Branching on symmetry in a 2-RDM bound: two Si–H σ bonds and one Si–N π bond of the cation N[SiH2+]

The cation H₄NSi⁺ (SMILES N[SiH2+]). Bond lengths in Å: N–Si 1.67; Si–H5, Si–H6 1.45. We keep 6 electrons in 6 localized RHF/6-31G* orbitals, and freeze the other 18. Filled in the mean field: 1 = σ(Si–H5), 2 = σ(Si–H6), 3 = π(N–Si). Empty: 4 = π*(N–Si), 5 = σ*(Si–H5), 6 = σ*(Si–H6).

H = Σ h_pq E_pq + ½ Σ (pq|rs)(E_pq E_rs − δ_qr E_ps), where E_pq = a_p†a_q + b_p†b_q, and a and b annihilate up and down electrons. Our bounds are for this finite model, defined by these rounded integrals, with h_pq = h_qp, (pq|rs) = (qp|rs) = (rs|pq) and all others zero. Repulsion integrals under 6 were replaced by their mean field. All energies are in millihartree.
h11 = −2442, h22 = −2442, h33 = −2155, h44 = −1974, h55 = −1781, h66 = −1781, h12 = −74, h15 = −85, h16 = −28, h25 = −28, h26 = −85, h34 = 18, h56 = −94
(11|11) = 595, (11|22) = 271, (11|33) = 233, (11|44) = 319, (11|55) = 522, (11|66) = 285, (22|22) = 595, (22|33) = 233, (22|44) = 319, (22|55) = 285, (22|66) = 522, (33|33) = 552, (33|44) = 338, (33|55) = 256, (33|66) = 256, (44|44) = 362, (44|55) = 318, (44|66) = 318, (55|55) = 505, (55|66) = 292, (66|66) = 505
(14|14) = 25, (15|15) = 122, (16|16) = 15, (24|24) = 25, (25|25) = 15, (26|26) = 122, (34|34) = 74, (45|45) = 23, (46|46) = 23, (56|56) = 14
(11|15) = −69, (11|16) = −20, (11|25) = 38, (11|26) = 44, (11|34) = −37, (11|56) = 13, (22|15) = 44, (22|16) = 38, (22|25) = −20, (22|26) = −69, (22|34) = −37, (22|56) = 13, (33|15) = 34, (33|16) = −7, (33|25) = −7, (33|26) = 34, (33|34) = 114, (33|56) = −21, (44|12) = 11, (44|15) = 44, (44|16) = 7, (44|25) = 7, (44|26) = 44, (44|34) = −6, (55|15) = −80, (55|16) = −15, (55|25) = 28, (55|26) = 41, (55|34) = −28, (55|56) = 7, (66|15) = 41, (66|16) = 28, (66|25) = −15, (66|26) = −80, (66|34) = −28, (66|56) = 7
(12|15) = 13, (12|26) = 13, (13|14) = −8, (13|45) = −7, (14|24) = 13, (14|35) = −7, (14|45) = 22, (14|46) = 12, (15|16) = 11, (15|25) = −8, (15|26) = 9, (15|34) = −6, (15|56) = −6, (16|26) = −8, (16|56) = 9, (23|24) = −8, (23|46) = −7, (24|36) = −7, (24|45) = 12, (24|46) = 22, (25|26) = 11, (25|56) = 9, (26|34) = −6, (26|56) = −6, (34|56) = −6, (35|45) = −7, (36|46) = −7, (45|46) = 11

We want a narrow window on the energy E of the lowest singlet. Does symmetry help more than further positivity conditions? The variational 2-RDM (two-electron reduced density matrix) lower bound, or bootstrap, is a semidefinite program. Its unknowns are the one- and two-body moments (expectation values), and it minimizes ⟨H⟩ under conditions that the true state meets. The moments that it finds, the minimizer, need not be those of any state. They can be taken real, and averaged over spin rotations and the changes of orbitals' signs that leave H unchanged. We start with the sum rules ⟨N⟩ = 6, ⟨E_pq N⟩ = 6⟨E_pq⟩ and ⟨S²⟩ = 0, and with ⟨O†O⟩ ≥ 0 for every O that removes two electrons (the P condition), adds two (Q) or moves one (G). Our plan from the start is to branch on a symmetry. In the first step we compare that with some cheap conditions, and then we set a target for the gap. At each later step we try further conditions, going on to larger ones, up to a limit, if none gains much. We shortlist them by their results, and from that list keep the cheapest that meets the target, or else the cheapest that gains at least nine tenths as much as the best.

For orbital 1, say, n1 = E11, m1 = 2 − n1, S1 is its spin, and z1, s1 and d1 project on zero, single and double occupation. A configuration lists the number of electrons in each orbital. The upper bound comes from a trial state, here the lowest singlet eigenvector, at −9422.037. Its main configurations, with their weights rounded down, are 222000 96.4%, 220200 1.1%, 022020 0.83%, 202002 0.83%, 221100 0.32%, 121110 0.04%. Numbers are computed in floating point unless they are called proved. Proved bounds are rounded outwards. Unproved energies and gains can be off by 1 in their last digit, as we round them so that they add up. Working uses the printed numbers, an expectation value given without working uses the unrounded moments, and a 0 may be a small number rounded.

Step 1. P, Q and G give −9425.722, which leaves a gap of 3.685. We show a few of the moments, rounded, in units of 10⁻⁴. We mostly pick ones that differ a lot from the trial state's, or that a test below depends on.
moment | meaning | trial state | minimizer
z1 | σ(Si–H5) empty | 94 | 110
z2 | σ(Si–H6) empty | 94 | 110
m1n4 | holes in σ(Si–H5) times electrons in π*(N–Si) | 32 | 213
n4n5 | electrons in π*(N–Si) times electrons in σ*(Si–H5) | 11 | 185
n4n6 | electrons in π*(N–Si) times electrons in σ*(Si–H6) | 11 | 185
E51² | a pair from σ(Si–H5) to σ*(Si–H5) | −1840 | −1946
E62² | a pair from σ(Si–H6) to σ*(Si–H6) | −1840 | −1946
Against the trial state, the minimizer changes the terms of H that move no electrons by +4.75. Among the others, it saves most on moving a pair from σ(Si–H5) to σ*(Si–H5) (−1.30), then a pair from σ(Si–H6) to σ*(Si–H6) (−1.30), then two electrons from σ(Si–H5) and σ(Si–H6) to π*(N–Si) (−0.95).
With K = n4 + n5 + n6 electrons excited, ⟨K(K − 1)⟩/⟨K⟩ would be 1 for double excitations alone. It is 1.00 in the trial state and 1.97 in the minimizer, whose excitations come in larger bunches.

To find the numbered tests, we scan thousands of simple inequalities at the minimizer, and pick a few that it breaks, favouring short ones with a large estimated gain. For contrast, we sometimes add one that it meets.

(1) An odd number of electrons in π(N–Si) leaves a net spin. With Y = m3 − 1 and T = 2 S1 + 2 S2 + S3, Y + 2Tz is odd, so its square is at least 1, and averaging over rotations gives 3Y² + 4T² ≥ 3.
⟨Y²⟩ = ⟨1 − m3 + 2 z3⟩ = 10000 − 363 + 2(139) = 9915
⟨T²⟩ = ⟨3 s1 + 3 s2 + ¾ s3 + 8 S1·S2 + 4 S1·S3 + 4 S2·S3⟩ = 3(4) + 3(4) + ¾(86) + 8(2) + 4(−8) + 4(−8) = 40.5
⟨3Y² + 4T² − 3⟩ = 3(9915) + 4(40.5) − 30000 = −93, which is impossible. The trial state gives 55. Mixing in 93/148 ≈ 63% of the trial state would repair it, so alone it can close at most that much of the gap.

Erdahl's T1 condition is ⟨O†O + OO†⟩ ≥ 0 for any sum O of products of three annihilators. The three-body terms cancel. T2 is like T1, but for products of a creator followed by two annihilators. Braces limit O to some orbitals. Three sets in braces give the orbitals for each of O's three factors. Doublet or quartet limits O to that spin. We can ask that a few orbitals have a positive reduced density matrix, with only the electron numbers and spins that the other orbitals can complete. Its higher moments are new unknowns, shared with any other condition on those orbitals.
A condition's cost is its number of Lagrange multipliers: one for an equation or inequality, and r(r + 1)/2 for each spin block with r rows, which makes 2034 for P, Q and G. Its least eigenvalue is that of its matrix at the current minimizer, in the moments' units, with a row for each distinct product of operators. Its gain is the rise in the bound when we add it and solve again. A density matrix has a row for each allowed state. Higher moments are chosen to make the least eigenvalue as large as possible, even where kept conditions share them.
To search for good orbitals for a type of condition, we estimate the gains of many choices, solve with up to three of the most promising, and list the best. Other candidates may just take the orbitals of a numbered test. In all we solve with 9 conditions, and list 6.
condition | cost | least eigenvalue | gain
(1) alone | 1 | – | 0.075
T2 on {2,3} | 39 | −3.3 | 0.048
(1) for every choice of orbitals | 60 | – | 0.091
T1 on {4,6}{1,2,3}{1,2,3} | 192 | −33 | 0.610
density matrices of {1,2,3} and {1,2,5} | 210 | −3.1 | 0.850
quartet T1 | 210 | −17 | 0.534

Now consider symmetry. Every term of H changes the number of electrons in {3,4} by an even amount, so an eigenstate can be taken to have a definite parity there, which is that of the number of singly occupied orbitals.
{3,4} is even in the trial state, which requires −s3 + s4 = 0. The minimizer has ⟨−s3 + s4⟩ = −86 + 45 = −41, which shows that it mixes in the other parity.

We can add the density matrix of such a set with both parities, or branch: solve once with only its even states and once with only its odd ones, and take the lower of the two bounds.
orbitals | both parities | even | odd | gain
{3,4} | −9425.713 | −9425.264 | −9125.587 | 0.458
As planned, we branch on {3,4}, which gains less than the best of the conditions above, even though we put a low cap on their cost. The density matrix with both parities already gives 0.009 of that gain. Adding all of T1 instead would gain 3.202 at a cost of 2695. The odd branch is already above the trial state, so only the even one needs more work, and its gap is 3.227. We set a target of 0.4. From now on, a density matrix keeps only the states that can occur in that branch.

Step 2.
moment | meaning | trial state | minimizer
m2m3 | holes in σ(Si–H6) times holes in π(N–Si) | 11 | 160
n4n5 | electrons in π*(N–Si) times electrons in σ*(Si–H5) | 11 | 179
n4n6 | electrons in π*(N–Si) times electrons in σ*(Si–H6) | 11 | 179
E43² | a pair from π(N–Si) to π*(N–Si) | −2160 | −2333
E63E35 | electrons from π(N–Si) to σ*(Si–H6) and from σ*(Si–H5) to π(N–Si) | 1 | −43
⟨K(K − 1)⟩/⟨K⟩ is 1.96, against 1.00 in the trial state.

The negative eigenvalues of the whole T1 matrix, over spin orbitals, add up to −1104 in those units, with most weight on products of the orbitals 145 (9%), 246 (9%), 135 (7%) and 236 (7%). Those of T2 add up to −5397, led by 4†34 (3%), 3†15 (3%), 3†26 (3%) and 4†35 (3%).

(2) This tests the amplitude for moving an electron from σ*(Si–H5) to σ*(Si–H6) with the T2 operators u = E36a2, v = E35a2 and w = E46a6, writing (u,v) for ⟨u†v + vu†⟩.
(u,u) = ⟨m2 − ½ m2m3 − ½ m2n6 + ½ m3n6 − 2 S3·S6⟩ = 222 − ½(160) − ½(414) + ½(160) − 2(−1) = 17
(v,v) = ⟨m2 − ½ m2m3 − ½ m2n5 + ½ m3n5 − 2 S3·S5⟩ = 222 − ½(160) − ½(74) + ½(160) − 2(−1) = 187
(w,w) = ⟨½ n4 + d6 − ½ n4n6⟩ = ½(369) + 102 − ½(179) = 197
(u,v) = ⟨−½ E65m2 + E63E35⟩ = −½(75) + (−43) = −80.5
(u,w) = ⟨−½ E32E64 − ½ E62E34⟩ = −½(138) − ½(−9) = −64.5
(v,w) = 0
For O = 3u + v + w, (O,O) = 9(17) + 187 + 197 + 6(−80.5) + 6(−64.5) + 2(0) = −333, which is impossible. The trial state gives 276.

(3) Let T = S1 + S2 + S6, the spin of σ(Si–H5), σ(Si–H6) and σ*(Si–H6), and X = s6 − s1 − s2. If just 6 is singly occupied, X = 1 and a spin is left over, so T² ≥ ¾. Otherwise X ≤ 0. So T² ≥ ¾X.
⟨T² − ¾X⟩ = ⟨(3/2) s1 + (3/2) s2 + 2 S1·S2 + 2 S1·S6 + 2 S2·S6⟩ = (3/2)(4) + (3/2)(4) + 2(−1) + 2(−1) + 2(1) = 10, so it holds. The trial state gives 31.

T2′ extends T2 by letting each of its two squares add its own single annihilators, on any of the same orbitals, to O.
We solve with 17 conditions, and list 8.
condition | cost | least eigenvalue | gain
(3) alone | 1 | – | 0.000
(2) with any coefficients | 6 | −31 | 0.094
T2 on {5,6}†{5}{6} | 13 | −7.8 | 0.119
T2 on {5,6} | 39 | −7.8 | 0.119
quartet T2 on {3,5,6} | 45 | −21 | 0.217
T2′ on {5,6} | 81 | −7.8 | 0.119
density matrices of {1,2,3} and {1,2,5} | 210 | −1.3 | 0.493
T1 on {1,2,5,6} | 220 | −18 | 0.599
We keep T1 on {1,2,5,6}, and the gap falls to 2.628.

Step 3.
moment | meaning | trial state | minimizer
m1m3 | holes in σ(Si–H5) times holes in π(N–Si) | 11 | 169
m1n5 | holes in σ(Si–H5) times electrons in σ*(Si–H5) | 363 | 405
n4n5 | electrons in π*(N–Si) times electrons in σ*(Si–H5) | 11 | 191
n4n6 | electrons in π*(N–Si) times electrons in σ*(Si–H6) | 11 | 191
E51² | a pair from σ(Si–H5) to σ*(Si–H5) | −1840 | −1930
⟨K(K − 1)⟩/⟨K⟩ is 2.01, against 1.00 in the trial state.

The negative eigenvalues of T1 add up to −973, led by 145 (11%), 246 (11%), 135 (10%) and 236 (10%). Those of T2 add up to −5143, led by 4†35 (4%), 4†36 (4%), 4†34 (4%) and 3†15 (3%).

(4) This tests the amplitude for moving an electron from σ*(Si–H5) to σ*(Si–H6) with the T2 operators u = E31a5, v = E23a5, w = E31a6 and x = E45a5.
(u,u) = ⟨m1 − ½ m1m3 − ½ m1n5 + ½ m3n5 − 2 S1·S3⟩ = 26
(v,v) = ⟨m3 − ½ m2m3 + ½ m2n5 − ½ m3n5 − 2 S2·S3⟩ = 200
(w,w) = ⟨m1 − ½ m1m3 − ½ m1n6 + ½ m3n6 − 2 S1·S3⟩ = 196
(x,x) = ⟨½ n4 + d5 − ½ n4n5⟩ = 186
(u,v) = ⟨E31E32⟩ = 61
(u,w) = ⟨−½ E65m1 + ½ E65m3⟩ = −70
(u,x) = ⟨½ E31E54⟩ = 62
(v,w) = 0
(v,x) = ⟨½ E23E54⟩ = 10
(w,x) = 0
For O = 4u − v + w − x, (O,O) = 16(26) + 200 + 196 + 186 − 8(61) + 8(−70) − 8(62) − 2(0) + 2(10) − 2(0) = −526, which is impossible. The trial state gives 372.

We solve with 22 conditions, and list 10.
condition | cost | least eigenvalue | gain
(4) with any coefficients | 10 | −28 | 0.091
T2 on {5,6} | 39 | −6.0 | 0.072
quartet T2 on {3,5,6} | 45 | −28 | 0.179
quartet T2 on {2,3,4}†{3,5,6}{4,5,6} | 171 | −50 | 0.291
T2 on {2,6}†{3,4}{5,6} | 172 | −24 | 0.275
density matrices of {1,2,3} and {1,2,5} | 210 | −0.95 | 0.299
T1 on {2,3,4,6} | 220 | −16 | 0.206
T2 on {1,2,5}†{3,4}{5,6} | 378 | −27 | 0.320
T2 on {3,5,6} | 423 | −28 | 0.180
T1 on {3,4}{1,2,3}{3,4,5,6} | 606 | −27 | 0.844
We keep T1 on {3,4}{1,2,3}{3,4,5,6}, and the gap falls to 1.784.

Step 4.
moment | meaning | trial state | minimizer
m1n4 | holes in σ(Si–H5) times electrons in π*(N–Si) | 32 | 197
m2n4 | holes in σ(Si–H6) times electrons in π*(N–Si) | 32 | 197
E52m3 | an electron from σ(Si–H6) to σ*(Si–H5), times holes in π(N–Si) | −6 | −87
E61m3 | an electron from σ(Si–H5) to σ*(Si–H6), times holes in π(N–Si) | −6 | −87
E41E42 | electrons from σ(Si–H5) to π*(N–Si) and from σ(Si–H6) to π*(N–Si) | −276 | −498
Against the trial state, the minimizer changes the terms of H that move no electrons by +2.52. Among the others, it saves most on moving two electrons from σ(Si–H5) and σ(Si–H6) to π*(N–Si) (−0.58), then a pair from σ(Si–H5) to π*(N–Si) (−0.49), then a pair from σ(Si–H6) to π*(N–Si) (−0.49).
⟨K(K − 1)⟩/⟨K⟩ is 1.83, against 1.00 in the trial state.

The negative eigenvalues of T1 add up to −473, led by 145 (11%), 246 (11%), 135 (10%) and 236 (10%). Those of T2 add up to −2786, led by 4†34 (4%), 3†15 (4%), 3†26 (4%) and 3†34 (3%).

(5) This tests the amplitude for moving an electron from σ(Si–H6) to σ*(Si–H5) with the T2′ operators u = E52a6, v = E61a6, w = m2a1 and x = m3a6.
(u,u) = ⟨n6 + ½ m2n5 − ½ m2n6 − ½ n5n6 − 2 S2·S5⟩ = 201 + ½(75) − ½(386) − ½(47) − 2(−2) = 26
(v,v) = ⟨n6 − d6 − 2 S1·S6⟩ = 201 − 94 − 2(−2) = 111
(w,w) = ⟨m2 + 2 z2⟩ = 224 + 2(103) = 430
(x,x) = ⟨m3 + 2 z3⟩ = 303 + 2(130) = 563
(u,v) = ⟨E61E25⟩ = −6
(u,w) = ⟨½ E61E25⟩ = ½(−6) = −3
(u,x) = ⟨E52m3⟩ = −87
(v,w) = ⟨−½ m2n6⟩ = −½(386) = −193
(v,x) = ⟨E61m3⟩ = −87
(w,x) = 0
For O = 7u + 7v + 3w + 2x, (O,O) = 49(26) + 49(111) + 9(430) + 4(563) + 98(−6) + 42(−3) + 28(−87) + 42(−193) + 28(−87) + 12(0) = −857, which is impossible. The trial state gives 2565.

We solve with 23 conditions, and list 10.
condition | cost | least eigenvalue | gain
(5) with any coefficients | 10 | −7.8 | 0.025
quartet T2 on {1,2,3} | 45 | −11 | 0.085
T2 on {1,2}†{1,2}{5,6} | 172 | −8.3 | 0.135
T1 on {1,2,4,6} | 220 | −5.0 | 0.079
T2 on {1,2,5}†{3,4}{5,6} | 378 | −6.2 | 0.050
density matrices of {1,2,3}, {1,2,5}, {1,2,6} and {1,5,6} | 420 | −1.3 | 0.467
quartet T2 on {1,2,4,5,6}†{1,5,6}{3,5,6} | 465 | −6.7 | 0.243
T2′ on {1,2,5} | 606 | −8.3 | 0.122
T1 on {1,2,4,5,6} | 875 | −10 | 0.686
quartet T2 on {1,2,3,4,5}†{1,3,4,6}{2,3,4,6} | 1275 | −18 | 0.542
We keep T1 on {1,2,4,5,6}, and the gap falls to 1.098.

Step 5.
moment | meaning | trial state | minimizer
m1n4 | holes in σ(Si–H5) times electrons in π*(N–Si) | 32 | 183
m2n4 | holes in σ(Si–H6) times electrons in π*(N–Si) | 32 | 183
n4n5 | electrons in π*(N–Si) times electrons in σ*(Si–H5) | 11 | 148
E51² | a pair from σ(Si–H5) to σ*(Si–H5) | −1840 | −1868
E62² | a pair from σ(Si–H6) to σ*(Si–H6) | −1840 | −1868
⟨K(K − 1)⟩/⟨K⟩ is 1.77, against 1.00 in the trial state.

The negative eigenvalues of T1 add up to −161, led by 135 (7%), 236 (7%), 334 (7%) and 145 (6%). Those of T2 add up to −1447, led by 4†34 (6%), 3†34 (4%), 5†15 (4%) and 6†26 (4%).

We solve with 22 conditions, and list 10.
condition | cost | least eigenvalue | gain
T2 on {1,2,3}†{1,2}{2,3} | 276 | −5.6 | 0.078
T2 on {1,2,3} | 423 | −5.6 | 0.078
quartet T2 on {1,2,3,4,5}†{1,3,6}{2,3,6} | 465 | −8.1 | 0.144
T2′ on {1,2,3} | 606 | −5.6 | 0.078
density matrices of {1,2,3,4} and {1,2,5,6} | 698 | −3.4 | 0.755
T1 on {1,2,3,4,6} | 875 | −12 | 0.089
quartet T2 on {1,2,3,4,5}†{1,3,4,6}{2,3,4,6} | 1275 | −8.4 | 0.280
T2 on {1,2,5,6} | 2380 | −8.4 | 0.281
all of T1 | 2695 | −16 | 0.620
T2′ on {1,2,3,4,6}†{1,3,4}{2,3,4} | 3705 | −58 | 0.305
We keep the density matrices of {1,2,3,4} and {1,2,5,6}, and the gap falls to 0.343.

That meets the target. Without branching, the same additions and the density matrix of {3,4} with both parities would leave 0.382. For comparison, the even branch would leave 0.478 with all of T1 at a cost of 2695, or 0.025 with all of T2′ at a cost of 30201.

For the conditions that we kept, the Lagrange multipliers write H as a constant plus terms with nonnegative expectation values (a sum-of-squares certificate, too long to print). Rounding them and the trial state, checking in exact arithmetic and rounding the result outwards proves that the odd branch is at least −9125.587, and that −9422.381 ≤ E ≤ −9422.036.
Evaluating the certificate in the trial state shows where the remaining gap is, rounded so as to add up: 0.040 in P, 0.006 in Q, 0.074 in G, 0.102 in T1 on {3,4}{1,2,3}{3,4,5,6}, 0.060 in T1 on {1,2,4,5,6} and 0.061 in the density matrices of {1,2,3,4} and {1,2,5,6}. The other conditions have under 0.001 each.